A moment bootstrap for the t–J–V model on a chain with triangles, four-rings and four sites per cell at n = 1/2

Spin-½ electrons move on an infinite one-dimensional lattice with sites A, B, C and D in each cell, and the operators c are projected so that no site is doubly occupied. Each cell's bonds, with the far end's cell offset in brackets, are of four types:
  α: A–B, A–D, B–C, C–D
  β: A–C
  γ: B–D(1), D–B(1)
  δ: C–A(1)
Each site has four bonds.

  H = Σ_bonds [−t T_ij + V n_i n_j + J(S_i·S_j − (1/4) n_i n_j)],

with T_ij = Σ_σ (c†_iσ c_jσ + h.c.), n_i = n_i↑ + n_i↓ and S_i the spin at i. Here t = −1, V = 1 and J = 1.5. There are n = 1/2 electrons per site, or 2 per cell, and e is the ground-state energy per site. Which families of operators raise the lower bound on e most?

Bounds on e are rounded outwards (lower ones down, upper ones up), and a tiny safety margin can shift even round values. Gaps and percentages come from the rounded bounds.

For any operators O_a, the matrix ⟨O_a† O_b⟩ is positive semidefinite. The expectation values (moments) of a ground state averaged over the symmetries of H obey this. So the least energy of all symmetric moments that do, and that have the given density, is a lower bound, which a sum of squares certifies. Sites are named by position, so B1 is site B of cell 1. The equations of motion
  [c↑(A1), H] = [c↑(C0) + c↑(B1) + c↑(C1) + c↑(D1)] + 0.625 [n(C0) + n(B1) + n(C1) + n(D1)] c↑(A1) + 0.75([S(C0) + S(B1) + S(C1) + S(D1)]·σ c(A1))↑ − 0.5 n(A1) [c↑(C0) + c↑(B1) + c↑(C1) + c↑(D1)] + (S(A1)·σ [c(C0) + c(B1) + c(C1) + c(D1)])↑,
  [c↑(B1), H] = [c↑(D0) + c↑(A1) + c↑(C1) + c↑(D2)] + 0.625 [n(D0) + n(A1) + n(C1) + n(D2)] c↑(B1) + 0.75([S(D0) + S(A1) + S(C1) + S(D2)]·σ c(B1))↑ − 0.5 n(B1) [c↑(D0) + c↑(A1) + c↑(C1) + c↑(D2)] + (S(B1)·σ [c(D0) + c(A1) + c(C1) + c(D2)])↑
suggest which O to try, with σ the Pauli matrices.

Positive density matrices on single bonds, kept throughout, give e ≥ −2.0001. At that optimum the amplitudes g = ⟨c†_i↑ c_j↑⟩ around site A have Σg² = 4 × 0.250² ≈ 0.250, above Pauli's limit ⟨n↑⟩(1 − ⟨n↑⟩) = 0.250 × 0.750 ≈ 0.188. Operators are taken from windows: those of radius 0 to 5, counted in bonds, around the sites A0 B0 hold 2, 7, 14, 22, 30 and 38 sites. Taking as O every c_i and c†_i in the largest window gives −1.3133. That optimum has Σg² = 2 × 0.098² + 0.086² + 0.245² ≈ 0.087. The site is empty, spin up or spin down with probabilities 0.504, 0.248 and 0.248, and Cauchy–Schwarz limits Σg² to 0.504 × 0.248 ≈ 0.125. With windows of radius 0, 1, 2, 3 and 5 this bound is −2.0001, −1.3843, −1.3308, −1.3195 and −1.3133.

Upper bounds come from trial states. Uncorrelated sites, filled at random, have energy 0.3125. A Fermi sea with one fixed spin direction on each site in a quadrupled cell (hardly any net spin, densities that differ by up to 0.27 on equivalent sites) gives e ≤ −0.4443. Matrix-product states of bond dimension 16, 40 and 100 give e ≤ −0.7012, −0.7338 and −0.7441. A gap is the distance from a lower bound to −0.7441, relative to the energy 0.3125 + 0.7441 = 1.0566 gained over the uncorrelated sites.

Each round now tries every remaining family and keeps the best. One-site operators fill the window of radius 2, and the others that of radius 1, which has 9 bonds. Here a pair i, j is a bond; a triple i, j, k is any three connected sites; l is two bonds from i; ñ_i = n_i − 2/3. Adjoints and all spin components are included. The 5-site ρ is the density matrix of the sites A0 B0 C0 A1 D1. A ground state also has ⟨[H, O]⟩ = 0, which is tried for number-conserving O of low degree whose equation needs no new moments. Trials above a size limit were skipped. Each entry is the rise of the rounded lower bound, in percent of the distance 0.5692 from −1.3133 to the upper bound, and 0 stands for anything under 0.05.
family | new moments at first | round 1 | round 2 | round 3 | round 4
{n_i, S_i, c†_i c_j} | 169 | 35.4 | 10.9 | 0 | 0
c_i c_j | 42 | 0.1 | 2.1 | 0 | 0
ñ_i c_j | 232 | 15.3 | 16.1 | kept | kept
S_i c_j | 285 | 52.9 | kept | kept | kept
S_i S_j | 48 | 0 | 0 | 0 | 0
ñ_i ñ_j c_k | 880 | 8.9 | 10.0 | not tried | not tried
c†_i c_l | 93 | 0 | 0 | 0 | 0
c_i c_l | 64 | 0 | 0 | 0 | 0
S_i c_l | 408 | 2.3 | 2.2 | 4.4 | kept
5-site ρ | 540 | 52.8 | 13.2 | 3.0 | 1.7
⟨[H, O]⟩ = 0 | 0 | no equations | no equations | 0 | 0
Once S_i c_j is in, the gain from c_i c_j grows from 0.1% to 2.1%. Most of what 5-site ρ offered in round 1 is also supplied by S_i c_j. Most of what {n_i, S_i, c†_i c_j} offered in round 1 is also supplied by S_i c_j.

In the ladder each row adds to those above it. The last columns are some uncertified means at one optimum. Sums and limits use their unrounded values.
added | moments | largest matrix | seconds for this solve alone | lower bound | gap | T_ij on α | S_i·S_j on α | n_i n_j on α | T_ij on β | T_ij on γ | Σg² | its Cauchy–Schwarz limit
bonds only | 14 | 2 | <0.1 | −2.0001 | 119% | −1.000 | 0.000 | 0.000 | −1.000 | −1.000 | 0.250 | 0.125
c_i | 74 | 38 | <0.1 | −1.3133 | 54% | −0.394 | −0.227 | 0.303 | −0.344 | −0.720 | 0.087 | 0.125
S_i c_j | 359 | 56 | 0.3 | −1.0123 | 25% | −0.389 | −0.079 | 0.105 | −0.280 | −0.560 | 0.055 | 0.125
ñ_i c_j | 679 | 74 | 0.5 | −0.9205 | 17% | −0.360 | −0.104 | 0.190 | −0.247 | −0.525 | 0.047 | 0.125
S_i c_l | 1193 | 92 | 2 | −0.8954 | 14% | −0.371 | −0.092 | 0.188 | −0.230 | −0.520 | 0.047 | 0.125
5-site ρ | 1529 | 92 | 3 | −0.8856 | 13% | −0.375 | −0.088 | 0.189 | −0.206 | −0.524 | 0.048 | 0.125

From the bound −0.8856 after round 4, leaving out c_i costs 0.1004; S_i c_j costs 0.0728; ñ_i c_j costs 0.0350; S_i c_l costs 0.0178; 5-site ρ costs 0.0098.

The gap 0.1415 of the best bound splits among the terms of H by the difference of their uncertified means:
term | coefficient per site | mean in the bound | in the best trial state | part of the gap
T_ij on α bonds | 1 | −0.375 | −0.367 | 0.008
S_i·S_j on α bonds | 1.5 | −0.088 | −0.069 | 0.029
n_i n_j on α bonds | 0.625 | 0.189 | 0.203 | 0.009
T_ij on β bonds | 0.25 | −0.206 | −0.143 | 0.016
S_i·S_j on β bonds | 0.375 | −0.085 | −0.024 | 0.023
n_i n_j on β bonds | 5/32 | 0.205 | 0.237 | 0.005
T_ij on γ bonds | 0.5 | −0.524 | −0.469 | 0.028
S_i·S_j on γ bonds | 0.75 | −0.082 | −0.048 | 0.026
n_i n_j on γ bonds | 0.3125 | 0.164 | 0.176 | 0.004
T_ij on δ bonds | 0.25 | −0.661 | −0.665 | −0.001
S_i·S_j on δ bonds | 0.375 | −0.072 | −0.094 | −0.008
n_i n_j on δ bonds | 5/32 | 0.129 | 0.150 | 0.003

Result: −0.8856 ≤ e ≤ −0.7441, a gap of 13%. The best mean-field energy found, −0.4443, is too high by 0.2998 to 0.4413.